Quantum Max Cut on a graph with 10 vertices and 20 edges

On 10 qubits, hᵢⱼ = (1 − SWAPᵢⱼ)/2 projects on a singlet. Bound the top eigenvalue λ of Σ hᵢⱼ over the 20 edges 1–2, 1–8, 1–9, 2–3, 2–7, 2–9, 3–4, 3–9, 4–5, 4–7, 4–9, 5–6, 5–9, 6–7, 6–9, 6–10, 7–8, 8–9, 8–10, 9–10.

Bounds are rounded outwards (lower ones down, upper ones up). Percentages come from the printed bounds, and the share of λ that the matching achieves is rounded down.

Any state's score bounds λ from below. A maximum cut, {1,3,5,7,9,10} | {2,4,6,8}, misses 1–9, 3–9, 5–9, 9–10, and scores 16/2 as a product state. Singlets on the matching 1–8, 2–7, 3–9, 4–5, 6–10 leave 1/4 on the other edges, and score 5 + 15/4 = 8.75.

From above, a star of d edges has Σh ≤ (d+1)/2, so the positive parts of 2⟨h⟩ − 1 form a fractional matching. Its dual, yᵢ + yⱼ ≥ 1 with y = 1 on {2,4,6,8,9} (0 elsewhere), gives λ ≤ (20 + 5)/2 = 12.5.

Squares of Hermitian operators are nonnegative, and expand by h² = h and {hᵢⱼ, hᵢₖ} = (hᵢⱼ + hᵢₖ − hⱼₖ)/2. Images are under the 8 symmetries generated by (2 8)(3 10)(4 6) and (1 3)(4 8)(5 10).
  (9 − 5(h₁,₂ + h₁,₈ + h₁,₉))² = 81 − 40(h₁,₂ + h₁,₈ + h₁,₉) − 12.5(h₂,₈ + h₂,₉ + h₈,₉), weight 2, 4 images
  (8 − 4(h₁,₂ + h₂,₃) − 3(h₂,₇ + h₂,₉))² = 64 − 28(h₁,₂ + h₂,₃) − 22.5(h₂,₇ + h₂,₉) − 8h₁,₃ − 6(h₁,₇ + h₁,₉ + h₃,₇ + h₃,₉) − 4.5h₇,₉, weight 3, 4 images
  (5 − 2(h₂,₇ + h₄,₇ + h₆,₇ + h₇,₈))² = 25 − 10(h₂,₇ + h₄,₇ + h₆,₇ + h₇,₈) − 2(h₂,₄ + h₂,₆ + h₂,₈ + h₄,₆ + h₄,₈ + h₆,₈), weight 14
  (3 − 2(h₁,₂ + h₁,₉ + h₂,₉))² = 9 − 6(h₁,₂ + h₁,₉ + h₂,₉), weight 8, 8 images
The weighted sum is ≥ 0, with constant 4×2×81 + 4×3×64 + 14×25 + 8×8×9 = 2342. Dropping non-edges, each coefficient of −h should reach 212:
  8 edges like 1–2: 2×40 + 3×28 + 8×6 = 212
  1–9, 3–9, 5–9, 9–10: 2×40 + 2×3×6 + 2×8×6 = 212
  2–7, 4–7, 6–7, 7–8: 3×22.5 + 14×10 = 207.5, short by 4.5 each
  2–9, 4–9, 6–9, 8–9: 2×2×12.5 + 3×22.5 + 2×8×6 = 213.5
Since h ≤ 1, λ ≤ (2342 + 18)/212 < 11.1321.

Diagonalization certifies 10.34906 ≤ λ ≤ 10.34907. Measured from the lower end, the stars are 21% off and these squares 7.6%. At level k of a hierarchy, a semidefinite program finds the best sum of squares of degree-k polynomials in Paulis or swaps:
  Pauli level 1 (11 moments): λ ≤ 14.7501, 43% off
  swap level 1 (108 moments): λ ≤ 10.5166, 1.6% off
  Pauli level 2 (108 moments, 0.1 s): λ ≤ 10.4215, 0.70% off
  swap level 1 plus products of two edges (460 moments, 0.9 s): λ ≤ 10.34907, <0.001% off

Uncertified ⟨h⟩ at swap level 1 (in brackets, the top eigenstate), for one edge of each symmetry class: 0.65 (0.66) on 1–2, 0.50 (0.59) on 1–9, 0.60 (0.60) on 2–7, 0.23 (0.08) on 2–9.

Total spin 5 scores 0. For each lower total spin S, the top eigenvalue, and its bound from swap level 1 with ⟨hS²⟩ = S(S+1)⟨h⟩ imposed:
  S = 4, irrep [9,1], dimension 10 − 1 = 9: x/2 ≈ 4.571, where x³ − 19x² + 112x − 200 = 0; bound 4.571
  S = 3, irrep [8,2], dimension 45 − 10 = 35: 7.303; bound 7.316
  S = 2, irrep [7,3], dimension 120 − 45 = 75: 8.882; bound 9.050
  S = 1, irrep [6,4], dimension 210 − 120 = 90: 10.044; bound 10.240
  S = 0, irrep [5,5], dimension 252 − 210 = 42: 10.349; bound 10.465
Only S = 0 has a bound reaching λ.

By the printed squares alone, the matching achieves 8.75/11.1321 ≥ 78.6% of λ.